Six impenetrable particles of unequal masses

Point particles of masses 3, 3, 4, 2, 3 and 4 keep that order in a hard box of length 1. H = −Σ(1/mᵢ)∂ᵢ², and ψ vanishes at every contact, so this is a billiard in a 6-simplex. Bound its ground energy E, in units of π².

Bounds are rounded outwards (lower ones down, upper ones up). Percentages come from the printed bounds.

Equal masses m are free fermions with E = 91/m, and adding mass lowers E, so 91/4 ≤ E ≤ 91/2.

Let s₀, …, s₆ be the gaps. Their product φ is positive, and its local energy Hφ/φ, whose minimum is a lower bound (Barta), is 2/(3s₀s₁) + 2/(3s₁s₂) + 1/(2s₂s₃) + 1/(s₃s₄) + 2/(3s₄s₅) + 1/(2s₅s₆). Apply AM–GM with the weights (8, 6, 5, 8, 5, 7)/39. The resulting monomial is least at s = (8, 14, 11, 13, 13, 12, 7)/78, so π²E ≥ 8×39³/(7⁷·8⁸·11¹¹·12¹²·13²⁶·14¹⁴·15⁵·16⁸·18⁶·20⁵·24⁸·28⁷)^(1/39), or E ≥ 18.39.

Dropping the kinetic energy of every (k + 1)-th particle turns it into a wall that may stand anywhere. A block between walls costs e/length², and by Hölder the blocks together cost at least (Σ∛e)³. Unequal blocks are triangles and tetrahedra, certified by finite elements. Their e and all cube roots are rounded down.

k | frozen particles | blocks' masses and e | cost
1 | 1, 3, 5 | (3) 1/3; (2) 1/2; (4) 1/4 | (0.693 + 0.793 + 0.629)³ ≥ 9.460
1 | 2, 4, 6 | (3) 1/3; (4) 1/4; (3) 1/3 | (0.693 + 0.629 + 0.693)³ ≥ 8.181
2 | 1, 4 | (3, 4) 1.450; (3, 4) 1.450 | (1.131 + 1.131)³ ≥ 11.57
2 | 2, 5 | (3) 1/3; (4, 2) 1.821; (4) 1/4 | (0.693 + 1.221 + 0.629)³ ≥ 16.44
2 | 3, 6 | (3, 3) 5/3; (2, 3) 2.062 | (1.185 + 1.272)³ ≥ 14.83
3 | 1, 5 | (3, 4, 2) 5.043; (4) 1/4 | (1.714 + 0.629)³ ≥ 12.86
3 | 2, 6 | (3) 1/3; (4, 2, 3) 4.873 | (0.693 + 1.695)³ ≥ 13.61
3 | 3 | (3, 3) 5/3; (2, 3, 4) 4.953 | (1.185 + 1.704)³ ≥ 24.11
3 | 4 | (3, 3, 4) 4.237; (3, 4) 1.450 | (1.618 + 1.131)³ ≥ 20.77

Each particle moves in k of its k + 1 rows, so E ≥ 9.460 + 8.181 ≥ 17.64, E ≥ (11.57 + 16.44 + 14.83)/2 ≥ 21.42 and E ≥ (12.86 + 13.61 + 24.11 + 20.77)/3 ≥ 23.78. From above, try Πsᵃ, with a power a for each gap.

gap | adjacent Σ1/m | a | Σ(1/m)/(2a − 1) | mean s
s₀ | 1/3 | 5/4 | 2/9 | 3.5/27.5 = 0.127
s₁ | 1/3 + 1/3 = 2/3 | 3/2 | 1/3 | 4/27.5 = 0.145
s₂ | 1/3 + 1/4 = 7/12 | 3/2 | 7/24 | 4/27.5 = 0.145
s₃ | 1/4 + 1/2 = 3/4 | 3/2 | 3/8 | 4/27.5 = 0.145
s₄ | 1/2 + 1/3 = 5/6 | 7/4 | 1/3 | 4.5/27.5 = 0.164
s₅ | 1/3 + 1/4 = 7/12 | 3/2 | 7/24 | 4/27.5 = 0.145
s₆ | 1/4 | 5/4 | 1/6 | 3.5/27.5 = 0.127

With Σ(2a + 1) = 27.5 and the fourth column's sum, Dirichlet's integral gives π²E ≤ 26.5×25.5×(145/72)/4. A polynomial factor improves on it:

degree | terms | E ≤ | excess over 24.11 | time
0 | 1 | 34.48 | 43% | 5 ms
1 | 7 | 33.94 | 41% | 5 ms
2 | 28 | 31.81 | 32% | 7 ms
3 | 84 | 31.18 | 29% | 10 ms

So 24.11 ≤ E ≤ 31.18, where the lower bound is the cost of freezing particle 3, since each row is a bound by itself. The last trial state has the mean gaps (0.120, 0.152, 0.147, 0.159, 0.166, 0.146, 0.110).